Anisotropic chiral Rabi model with a Stark term and a Kerr term: second level of a sector

A doublet (σz = ±1, σ₊ = σ₋† = |↑⟩⟨↓|) couples to untruncated oscillators a and b. In units of a's quantum,
H = a†a + b†b − 0.25σz a†a + 0.1a†²a² + 0.4(aσ₊ + a†σ₋) + (b†σ₊ + bσ₋).
Enclose the second-lowest eigenvalue E among the states that H connects to |0,0,↓⟩ (no quanta in a, none in b).

Bounds are rounded outwards (lower ones down, upper ones up). Gaps come from the printed numbers.

aσ₊ annihilates |0,0,↓⟩, and b†σ₊ and a†σ₋ alternately generate |0,0,↓⟩, |0,1,↑⟩, |1,1,↓⟩, |1,2,↑⟩, |2,2,↓⟩, …. In this chain d(n) = ⟨n|H|n⟩ and β(n) = ⟨n−1|H|n⟩², counting sites from 0.
|j,j,↓⟩: d(2j) = j + j + 0.25j + 0.1j(j−1) = 0.1j² + 2.15j, β(2j) = 0.16j.
|j,j+1,↑⟩: d(2j+1) = j + (j+1) − 0.25j + 0.1j(j−1) = 0.1j² + 1.65j + 1, β(2j+1) = j+1.
Thus d = 0, 1, 2.25, 2.75, 4.7, 4.7, 7.35, 6.85, … and β = 0, 1, 0.16, 2, 0.32, 3, 0.48, 4, ….

For any weight q > 0, a link can lower the energy by at most qψ(n)² + (β/q)ψ(n−1)², by a completed square. So H ≥ diag R, with R(n) = d(n) − q(n) − β(n+1)/q(n+1) and q(0) = 0. For the tail, q(2j) = 0.8j and q(2j+1) = 0.8(j+1) give
R(2j) = 0.1j² + 2.15j − 0.8j − 1.25 = 0.1j² + 1.35j − 1.25,
R(2j+1) = 0.1j² + 1.65j + 1 − 0.8(j+1) − 0.2 = 0.1j² + 0.85j.
Beyond site 6, R(n) ≥ R(7) = 3.45 ≥ x = 0.935, so there the pivots of H − x, eliminated inwards by p(n) = d(n) − x − β(n+1)/p(n+1), are at least q(n). From q(7) = 3.2, rounding down:
p(6): 6.415 − 4/3.2 → 5.165
p(5): 3.765 − 0.48/5.165 → 3.672
p(4): 3.765 − 3/3.672 → 2.948
p(3): 1.815 − 0.32/2.948 → 1.706
p(2): 1.315 − 2/1.706 → 0.142
p(1): 0.065 − 0.16/0.142 → −1.062
p(0): −0.935 + 1/1.062 → 0.006
With one negative pivot, Sylvester's law of inertia allows at most one level below x, so E ≥ 0.935.

Cutting the chain after site 6 can only raise each level (Ritz). At x = 0.937, rounding up:
p(6): 6.413 → 6.413
p(5): 3.763 − 0.48/6.413 → 3.689
p(4): 3.763 − 3/3.689 → 2.95
p(3): 1.813 − 0.32/2.95 → 1.705
p(2): 1.313 − 2/1.705 → 0.14
p(1): 0.063 − 0.16/0.14 → −1.079
p(0): −0.937 + 1/1.079 → −0.01
Two are negative, so E < 0.937.

Likewise, with more digits and enough sites to converge, for levels 1 to 3:
level | uncoupled | lower | upper
1 | 0 | −0.6379 | −0.6378
2 | 1 | 0.9360 | 0.9361
3 | 2.25 | 1.6885 | 1.6886
Levels 2 and 3 stay at least 0.752 apart.

Levels 1 to 3 have the mean spacing D ≈ 1.16. Each row is a separate certificate, whose pivots keep more digits than the worked ones.
last site kept | lower (pivots) | upper (chain cut there) | gap/D | time
1 | 0.20 (tail) | 1.62 | 1.2 | 3 ms
2 | 0.87 | 1.48 | 0.53 | 3 ms
3 | 0.902 | 0.973 | 0.061 | 4 ms
5 | 0.93566 | 0.93624 | 5.0e-4 | 4 ms
6 | 0.935981 | 0.936033 | 4.5e-5 | 3 ms
8 | 0.936007753 | 0.936007806 | 4.6e-8 | 3 ms
(tail): set by the least R further out.

The uncertified eigenvector's largest weights are 50.4% on |1,1,↓⟩, 34.6% on |1,2,↑⟩ and 7.2% on |0,0,↓⟩, with ⟨a†a⟩ ≈ 0.881, ⟨b†b⟩ ≈ 1.29 and ⟨σz⟩ ≈ −0.176.